Free energy of a mixed-spin Heisenberg cluster of five sites

Quantum spins a, b, c, e of size 3/2 and d of size 5/2 have H = ΣJ S·S′ = a·e + b·c + b·d + c·d + d·e. With ħ and Boltzmann's constant 1, bound F = −T ln Z at T = 5.

Bounds are rounded outwards (lower ones down, upper ones up), and the gaps between them come from the printed numbers.

There are 4⁴ × 6 = 1536 states. With X = S(S + 1) = 15/4 and 35/4, the means mₙ of Hⁿ over them are m₁ = 0, m₂ = ΣJ²XX′/3 = (2×(15/4)² + 3×(15/4)×(35/4))/3 = 675/16 and, with one triangle, bcd, m₃ = (2/3)ΣΠ(JX) − ΣJ³XX′/6 = (2/3)(7875/64) − (2025/16)/6 = 975/16. Exact integer traces give the next ones as 1159845/256, 2103175/128, 2812819335/4096, 16256438485/4096.

Adding angular momenta, e·(a + d) ≥ −15/2 and (b·c + b·d + c·d) ≥ −31/4, so H ≥ −61/4. Parallel spins give the ceiling 63/4.

Z/1536 is the mean over the spectrum of φ(x) = exp(−(1/5)x), whose derivatives alternate in sign. A Gauss, Radau or Lobatto rule replaces the spectrum by a few weighted nodes with the same first K moments. It fixes none, one or both of those two ends as nodes, and the others are the roots of an orthogonal polynomial. By Hermite's remainder it overestimates Z if it has a node at −61/4, and otherwise underestimates it.
K = 2: Radau gives (675/4396) φ(−61/4) + 0.8465 φ(675/244) ≈ 3.242 + 0.487, so F ≥ −43.266.
   Radau gives (147/172) φ(−75/28) + (25/172) φ(63/4) ≈ 1.4603 + 0.0062, so F ≤ −38.599.
K = 3: Lobatto gives 0.08364 φ(−61/4) + 0.8248 φ(−0.2012) + 0.09152 φ(63/4) ≈ 1.766 + 0.859 + 0.004, so F ≥ −41.518.
   Gauss, from the roots of 144x² − 208x − 6075, gives 0.5553 φ(−5.813) + 0.4447 φ(7.257) ≈ 1.776 + 0.104, so F ≤ −39.841.
K = 4: Radau, from the roots of x² − 5.976x − 29.65, gives 0.04263 φ(−61/4) + 0.65663 φ(−3.223) + 0.30074 φ(9.199) ≈ 0.900 + 1.251 + 0.048, so F ≥ −40.625.
   Radau, from the roots of 351600x² + 1400856x − 9720475, gives 0.37819 φ(−7.6148) + 0.5705 φ(3.631) + 0.05135 φ(63/4) ≈ 1.7343 + 0.2760 + 0.0022, so F ≤ −40.181.
K = 5: Lobatto, from the roots of x² − 0.28520x − 28.506, gives 0.025785 φ(−61/4) + 0.50043 φ(−5.1984) + 0.4352 φ(5.484) + 0.03863 φ(63/4) ≈ 0.5445 + 1.4154 + 0.1453 + 0.0017, so F ≥ −40.411.
   Gauss, from the roots of x³ − 2.74744x² − 103.425x + 54.9701, gives 0.24136 φ(−9.1763) + 0.5916 φ(0.5256) + 0.1670 φ(11.40) ≈ 1.5125 + 0.5326 + 0.0171, so F ≤ −40.303.
K = 6: Radau, from the roots of x³ − 8.25657x² − 70.5006x + 218.320, gives 0.01655 φ(−61/4) + 0.36507 φ(−6.8083) + 0.5025 φ(2.565) + 0.1159 φ(12.50) ≈ 0.3495 + 1.4247 + 0.3008 + 0.0095, so F ≥ −40.358.
   Radau, from the roots of x³ + 4.59609x² − 74.1662x − 148.052, gives 0.1555372 φ(−10.37093) + 0.53340 φ(−1.8679) + 0.28244 φ(7.6427) + 0.02862 φ(63/4) ≈ 1.23778 + 0.77499 + 0.06125 + 0.00123, so F ≤ −40.335.

Twenty traces took 0.9 s. Gaps are relative to −T ln 1536 − F, which is 3.66 at the last row's midpoint.
K | F ≥ | F ≤ | gap
6 | −40.358 | −40.335 | 0.63%
7 | −40.3461 | −40.3419 | 0.11%
8 | −40.34420 | −40.34350 | 0.019%
9 | −40.34385 | −40.34374 | 0.0030%
10 | −40.343798 | −40.343782 | 0.00044%
11 | −40.3437900 | −40.3437881 | 5.2×10⁻⁵%
For the lower bound at K = 6, the bond-by-bond floor −93/4 gives −40.386, and the floor −14.78 from a certified diagonalization gives −40.356.

The susceptibility has χT = tr M²e^(−H/T)/Z, with M = ΣSᶻ. The same rules bound that trace, on the spectrum weighted by M², and it is divided by the opposite bound on Z. The mean of M² over all states is ΣX/3 = 95/12, that of M²H is (2/9)ΣJXX′ = 225/8, and higher powers of H give 27475/64, 479865/128, 177053875/3072, 4129164835/6144. With K = 12:
T | F ≥ | F ≤ | χT ≥ | χT ≤
20 | −147.765 | −147.764 | 6.633 | 6.634
10 | −75.352 | −75.351 | 5.595 | 5.596
5 | −40.344 | −40.343 | 4.139 | 4.140
5/2 | −24.501 | −24.500 | 2.662 | 2.664
5/4 | −18.20 | −18.15 | 1.49 | 1.62